H₄³⁺ as a long rectangle: a lower bound from the local energy, built term by term

An electron moves around these fixed nuclei, with positions (x, y, z) in bohr:
  1: charge 1 at (1, 0.5, 0)
  2: charge 1 at (1, −0.5, 0)
  3: charge 1 at (−1, 0.5, 0)
  4: charge 1 at (−1, −0.5, 0)
E is the ground-state energy. In atomic units, without the constant repulsion between the nuclei, H = −∇²/2 + V, where V is the sum over the nuclei of −(charge)/(distance from the nucleus). Write Δ for ∇².
A variational calculation with many Gaussians gives E ≈ −2.6164 (computed). The task is to prove a lower bound without a basis set.

Terms that are alike share a coefficient, and are written as sums:
  Σ is over all the nuclei
  Σ_K is over the pairs (1, 2) and (3, 4), 1.0 apart
  Σ_L is over the pairs (1, 3) and (2, 4), 2.0 apart
  Σ_M is over the pairs (1, 4) and (2, 3), 2.2 apart
Inside a sum, a is the electron's distance from the first nucleus and b from the second. So |∇a| = 1 and Δa = 2/a, and c = ∇a·∇b is the cosine of the angle between the directions to the two nuclei. Also r² = x² + y² + z².

The local energy of φ = exp(−S) is
  W = Hφ/φ = V + ΔS/2 − |∇S|²/2.
For any state ψ, integration by parts gives ⟨ψ|H − W|ψ⟩ = ∫|∇ψ − ψ∇φ/φ|²/2 ≥ 0, so E ≥ inf W (Barta's inequality). Here S must be finite inside the region. It may have cusps, but no kink across a surface, which would add a delta function to W. W is concave in the coefficients of S, so optimizing them is a convex problem with one constraint for each configuration, and only a few constraints are active. Adding a multiple of f to S changes W at the rate Δf/2 − ∇S·∇f. It can raise the best bound by at most its coefficient times the sum of these rates, weighted by the active constraints' Lagrange multipliers. Limits are for ε → 0⁺. Where W diverges, the constraint is that its leading coefficient is not negative, and the rates are those of that coefficient. The rates use the printed coefficients. Multipliers and optimized values are only computed. The multipliers add up to 1, apart from those where W diverges, and negligible ones are left out. “Proved” means that W ≥ the bound was verified for all configurations by interval arithmetic on boxes, with 1/r as a coordinate far away, and with each pole bounded through its coefficient. Proved bounds are rounded down, and the gaps and their percentages come from the bounds and E as printed.

Start with S = α Σ(a), a product of orbitals on all the nuclei. W's poles at the nuclei must not be negative, so α ≥ 1. But far away all the ∇a are parallel, so |∇S|² tends to at least 16, and the best bound is only −8. S needs each cusp only near its own nucleus.

Each new term comes from a scan of simple ones, with additive constants sized from the variational calculation. Every candidate in turn is added, with all the coefficients roughly optimized, and one is picked by how close its bound comes to the computed E, with a penalty for a long formula. The other candidates shown are sampled afterwards, favouring those that gain, but leaving out any that beat it or nearly tie. Pairs of the candidates shown are tried too, though some may be skipped. A pair is kept only if it looks clearly better than those tried that include the term picked and have no tiny coefficient. The search also tries dropping a term that it added earlier, or changing any additive constant in it. These tries are reported only when they are adopted.

Round 1. About 130 candidates are tried for a term βf, including these:
  f = Σ(1/(0.3 + a²)), Δf = Σ(8a²/(0.3 + a²)³ − 6/(0.3 + a²)²).
  f = Σ(1/(3 + a²)), Δf = Σ(8a²/(3 + a²)³ − 6/(3 + a²)²).
  f = √(3 + r²), Δf = 3/√(3 + r²) − r²/((3 + r²)√(3 + r²)).
  f = Σ_K(ab/(0.3 + a + b)), Δf = Σ_K(2a/(b(0.3 + a + b)) + 2b/(a(0.3 + a + b)) + 2c/(0.3 + a + b) − 2a(2 + c)/(0.3 + a + b)² − 2b(2 + c)/(0.3 + a + b)² + 4ab(1 + c)/(0.3 + a + b)³).
  f = ln(Σ(exp(−0.8a))), for which, with m for the sum, ∇m = Σ((−0.8 exp(−0.8a))∇a), Δm = Σ((0.64 − 1.6/a) exp(−0.8a)) and Δf = Δm/m − |∇m|²/m².
With all the coefficients optimized again:
  f | best β | bound
  Σ(1/(0.3 + a²)) | no gain (meaning under about 1% of what is left to gain)
  Σ(1/(3 + a²)) | no gain
  √(3 + r²) | −4.0 | −3.04
  Σ_K(ab/(0.3 + a + b)) | 1.3 | −4.04
  ln(Σ(exp(−0.8a))) | −2.4 | −2.70
Keep ln(Σ(exp(−0.8a))), so that S = α Σ(a) + β ln(Σ(exp(−0.8a))).
With β = −2.36 and α = 0.01, E ≥ −2.701 is proved, which leaves a gap of 0.085 to the computed E.
At the optimum, the active constraints are:
  (1) (0.94, 0, 0.6), 0.78 from nuclei 1 and 2: multiplier 0.87
  (2) (1.3, 0.7, 0), 0.36 from nucleus 1: multiplier 0.13

Round 2. About 120 candidates are tried for a term γf, including these:
  f = Σ_L((a − b)²), Δf = Σ_L(12 − 4a/b − 4b/a − 4c).
  f = Σ_M(1/(3 + ab)), Δf = Σ_M(−2a/(b(3 + ab)²) − 2b/(a(3 + ab)²) − 2c/(3 + ab)² + 2a²/(3 + ab)³ + 2b²/(3 + ab)³ + 4abc/(3 + ab)³).
  f = Σ_M(ab/(a + b)), Δf = Σ_M(2a/(b(a + b)) + 2b/(a(a + b)) + 2c/(a + b) − 2a(2 + c)/(a + b)² − 2b(2 + c)/(a + b)² + 4ab(1 + c)/(a + b)³).
  f = Σ(a²/(3 + a)), Δf = Σ(6/(3 + a) − 6a/(3 + a)² + 2a²/(3 + a)³).
  f = Σ_K(ln(3 + (a − b)²)), Δf = Σ_K(4(a − b)/(a(3 + (a − b)²)) − 4(a − b)/(b(3 + (a − b)²)) + 4(1 − c)/(3 + (a − b)²) + 8(a − b)²(c − 1)/(3 + (a − b)²)²).
  f = Σ(ln(1 + a)), Δf = Σ(2/(a(1 + a)) − 1/(1 + a)²).
  f = Σ_K(1/(1 + ab)), Δf = Σ_K(−2a/(b(1 + ab)²) − 2b/(a(1 + ab)²) − 2c/(1 + ab)² + 2a²/(1 + ab)³ + 2b²/(1 + ab)³ + 4abc/(1 + ab)³).
With all the coefficients optimized again:
  f | rates at (1), (2) | weighted sum | best γ | bound
  Σ_L((a − b)²) | −0.21, −8.9 | −1.3 | −0.0069 | −2.696
  Σ_M(1/(3 + ab)) | 0.046, 0.056 | 0.047 | 0.64 | −2.678
  Σ_M(ab/(a + b)) | −0.071, 0.053 | −0.055 | −0.084 | −2.698
  Σ(a²/(3 + a)) | 0.46, −1.3 | 0.23 | 0.17 | −2.662
  Σ_K(ln(3 + (a − b)²)) | 0.62, −0.70 | 0.45 | 0.037 | −2.690
  Σ(ln(1 + a)) | −0.15, −0.68 | −0.22 | −0.20 | −2.659
  Σ_K(1/(1 + ab)) | 0.16, 0.096 | 0.15 | 0.13 | −2.686
Keep Σ(ln(1 + a)), so that S = α Σ(a) + β ln(Σ(exp(−0.8a))) + γ Σ(ln(1 + a)).
With γ = −0.2, β = −2.6 and α = 0.0564, E ≥ −2.659 is proved, which leaves a gap of 0.043.
At the optimum, the active constraints are:
  (1) (0.91, 0, 0.65), 0.82 from nuclei 1 and 2: multiplier 0.97
  (2) (1/ε, 0.3/ε, 0), far away: multiplier 0.03
  (3) (1 + ε, 0.5, 0), on nucleus 1: εW → α − 0.44β + γ − 1 (to three digits), multiplier 0.33

Round 3. About 110 candidates are tried for a term δf, including these:
  f = Σ_L(1/(0.3 + ab)), Δf = Σ_L(−2a/(b(0.3 + ab)²) − 2b/(a(0.3 + ab)²) − 2c/(0.3 + ab)² + 2a²/(0.3 + ab)³ + 2b²/(0.3 + ab)³ + 4abc/(0.3 + ab)³).
  f = y²/(3 + r²)², Δf = 2/(3 + r²)² − 28y²/(3 + r²)³ + 24r²y²/(3 + r²)⁴.
  f = 1/(1 + r²), Δf = 8r²/(1 + r²)³ − 6/(1 + r²)².
  f = Σ_K((a − b)²), Δf = Σ_K(12 − 4a/b − 4b/a − 4c).
  f = Σ_K(ln(3 + (a − b)²)).
  f = Σ_M(1/(a² + b²)), Δf = Σ_M(−12/(a² + b²)² + 8a²/(a² + b²)³ + 8b²/(a² + b²)³ + 16abc/(a² + b²)³).
With all the coefficients optimized again:
  f | rates at (1), (2), (3) | weighted sum | best δ | bound
  Σ_L(1/(0.3 + ab)) | 1.2, 0, −22 | −6.1 | −0.00057 | −2.657
  y²/(3 + r²)² | 0.055, 0, 0 | 0.053 | 0.37 | −2.642
  1/(1 + r²) | 0.30, 0, 0 | 0.29 | 0.017 | −2.655
  Σ_K((a − b)²) | 1.7, 0, −2.0 | 0.99 | 0.019 | −2.650
  Σ_K(ln(3 + (a − b)²)) | 0.57, 0, −0.50 | 0.39 | 0.057 | −2.646
  Σ_M(1/(a² + b²)) | 0.21, 0, 0 | 0.20 | 0.024 | −2.655
Keep y²/(3 + r²)², so that S = α Σ(a) + β ln(Σ(exp(−0.8a))) + γ Σ(ln(1 + a)) + δy²/(3 + r²)².
With δ = 0.37, γ = −0.204, β = −2.63 and α = 0.0486, E ≥ −2.642 is proved, which leaves a gap of 0.026.
At the optimum, the active constraints are:
  (1) (0.74, 0, 0.35), 0.66 from nuclei 1 and 2: multiplier 0.51
  (2) (1.09, 1.06, 0), 0.57 from nucleus 1: multiplier 0.46
  (3) (1/ε, 0.3/ε, 0), far away: multiplier 0.03
  (4) (1 + ε, 0.5, 0), on nucleus 1: εW → α − 0.44β + γ − 1 (to three digits), multiplier 0.044

Round 4. About 110 candidates are tried for a term ηf, including these:
  f = 1/(0.3 + r²), Δf = 8r²/(0.3 + r²)³ − 6/(0.3 + r²)².
  f = Σ(ln(0.3 + a)), Δf = Σ(2/(a(0.3 + a)) − 1/(0.3 + a)²).
  f = x²/(0.3 + r²), Δf = 2/(0.3 + r²) − 14x²/(0.3 + r²)² + 8r²x²/(0.3 + r²)³.
  f = z²/(3 + r²), Δf = 2/(3 + r²) − 14z²/(3 + r²)² + 8r²z²/(3 + r²)³.
  f = Σ_L((a − b)⁴), Δf = Σ_L(8(a − b)³/a − 8(a − b)³/b + 24(1 − c)(a − b)²).
With all the coefficients optimized again:
  f | rates at (1), (2), (3), (4) | weighted sum | best η | bound
  1/(0.3 + r²) | 0.32, 0.80, 0, 0 | 0.53 | 0.0010 | −2.6411
  Σ(ln(0.3 + a)) | 1.3, −2.1, 0, 3.3 | −0.16 | −0.0026 | −2.6413
  x²/(0.3 + r²) | −1.1, 0.12, 0, 0 | −0.51 | −0.015 | −2.6383
  z²/(3 + r²) | 0.063, 0.19, 0, 0 | 0.12 | 0.012 | −2.6408
  Σ_L((a − b)⁴) | 27, 13, 0, −32 | 18 | 0.00078 | −2.6309
Keep Σ_L((a − b)⁴), so that S = α Σ(a) + β ln(Σ(exp(−0.8a))) + γ Σ(ln(1 + a)) + δy²/(3 + r²)² + η Σ_L((a − b)⁴).
With η = 0.0008, δ = 0.447, γ = −0.2, β = −2.723 and α = 0.0283, E ≥ −2.6313 is proved, which leaves a gap of 0.015.

So far, S = 0.0283 Σ(a) − 2.723 ln(Σ(exp(−0.8a))) − 0.2 Σ(ln(1 + a)) + 0.447y²/(3 + r²)² + 0.0008 Σ_L((a − b)⁴)
gives E ≥ −2.6313. The gap is 0.57% of the binding energy, −E.

The search went further. Those steps are left out, as each gained little or was not proved, but they did lead to a better bound. The best one proved is E ≥ −2.6304, which leaves a gap of 0.014, and comes from
  S = 0.0272 Σ(a) − 2.731 ln(Σ(exp(−0.8a))) − 0.199 Σ(ln(1 + a)) + 0.44y²/(3 + r²)² + 0.0008 Σ_L((a − b)⁴) + 0.001 Σ(1/(0.3 + a²)).